Anisotropic three-photon Rabi model with a Kerr term: sixth level of a sector

A doublet (σz = ±1, σ₊ = σ₋† = |↑⟩⟨↓|) couples to an untruncated oscillator a. In units of a's quantum,
H = a†a + 1.5σz + 0.5a†²a² + 0.02(a³σ₊ + a†³σ₋) + 0.05(a†³σ₊ + a³σ₋).
Enclose the sixth-lowest eigenvalue E among the states that H connects to |0,↓⟩ (no quanta).

Bounds are rounded outwards (lower ones down, upper ones up). Gaps and percentage errors come from the printed numbers.

a³σ₊ annihilates |0,↓⟩, and a†³σ₊ and a†³σ₋ alternately generate |0,↓⟩, |3,↑⟩, |6,↓⟩, |9,↑⟩, |12,↓⟩, …. In this chain d(n) = ⟨n|H|n⟩ and β(n) = ⟨n−1|H|n⟩², counting sites from 0.
|6j,↓⟩: d(2j) = 6j − 1.5 + 0.5(6j)(6j−1) = 18j² + 3j − 1.5, β(2j) = 0.0004(6j)(6j−1)(6j−2).
|6j+3,↑⟩: d(2j+1) = (6j+3) + 1.5 + 0.5(6j+3)(6j+2) = 18j² + 21j + 7.5, β(2j+1) = 0.0025(6j+3)(6j+2)(6j+1).
Thus d = −1.5, 7.5, 19.5, 46.5, 76.5, 121.5, 169.5, 232.5, … and β = 0, 0.015, 0.048, 1.26, 0.528, 6.825, 1.9584, 19.95, ….

For any weight q > 0, a link can lower the energy by at most qψ(n)² + (β/q)ψ(n−1)², by a completed square. So H ≥ diag R, with R(n) = d(n) − q(n) − β(n+1)/q(n+1) and q(0) = 0. For the tail, q(2j) = 0.125(6j)(6j−1) and q(2j+1) = 0.25(6j+3)(6j+2) give
R(2j) = 18j² + 3j − 1.5 − 0.125(6j)(6j−1) − 0.01(6j+1) = 13.5j² + 3.69j − 1.51,
R(2j+1) = 18j² + 21j + 7.5 − 0.25(6j+3)(6j+2) − 0.0032(6j+4) = 9j² + 13.4808j + 5.9872.
Beyond site 8, R(n) ≥ R(9) = 203.9104 ≥ x = 121.609, so there the pivots of H − x, eliminated inwards by p(n) = d(n) − x − β(n+1)/p(n+1), are at least q(n). From q(9) = 175.5, rounding down:
p(8): 176.891 − 43.875/175.5 → 176.641
p(7): 110.891 − 4.8576/176.641 → 110.863
p(6): 47.891 − 19.95/110.863 → 47.711
p(5): −0.109 − 1.9584/47.711 → −0.151
p(4): −45.109 + 6.825/0.151 → 0.089
p(3): −75.109 − 0.528/0.089 → −81.042
p(2): −102.109 + 1.26/81.042 → −102.094
p(1): −114.109 + 0.048/102.094 → −114.109
p(0): −123.109 + 0.015/114.109 → −123.109
With five negative pivots, Sylvester's law of inertia allows at most five levels below x, so E ≥ 121.609.

Cutting the chain after site 8 can only raise each level (Ritz). At x = 121.611, rounding up:
p(8): 176.889 → 176.889
p(7): 110.889 − 4.8576/176.889 → 110.862
p(6): 47.889 − 19.95/110.862 → 47.71
p(5): −0.111 − 1.9584/47.71 → −0.152
p(4): −45.111 + 6.825/0.152 → −0.209
p(3): −75.111 + 0.528/0.209 → −72.584
p(2): −102.111 + 1.26/72.584 → −102.093
p(1): −114.111 + 0.048/102.093 → −114.11
p(0): −123.111 + 0.015/114.11 → −123.11
Six are negative, so E < 121.611.

Likewise, with more digits and enough sites to converge, for levels 1 to 7:
level | uncoupled | lower | upper
1 | −1.5 | −1.5017 | −1.5016
2 | 7.5 | 7.4976 | 7.4977
3 | 19.5 | 19.4574 | 19.4575
4 | 46.5 | 46.5289 | 46.5290
5 | 76.5 | 76.3664 | 76.3665
6 | 121.5 | 121.6102 | 121.6103
7 | 169.5 | 169.2256 | 169.2257
Levels 1 and 2 stay at least 8.99 apart.

Levels 5 to 7 have the mean spacing D ≈ 46.4. Each row is a separate certificate, whose pivots keep more digits than the worked ones.
last site kept | lower (pivots) | upper (chain cut there) | gap/D | time
5 | 121.600 | 121.652 | 0.0011 | 6 ms
6 | 121.61026 | 121.61043 | 3.7e-6 | 7 ms
7 | 121.610271253 | 121.610271352 | 2.1e-9 | 6 ms
8 | 121.6102713130 | 121.6102713132 | 4.3e-12 | 7 ms

The uncertified eigenvector's largest weight is 99.6% on |15,↑⟩, with ⟨a†a⟩ ≈ 15.0 and ⟨σz⟩ ≈ 0.992. Second-order perturbation theory about site 5 gives 121.5 + 6.825/45 − 1.9584/48 ≈ 121.61087, which is too high by 0.0013% of D.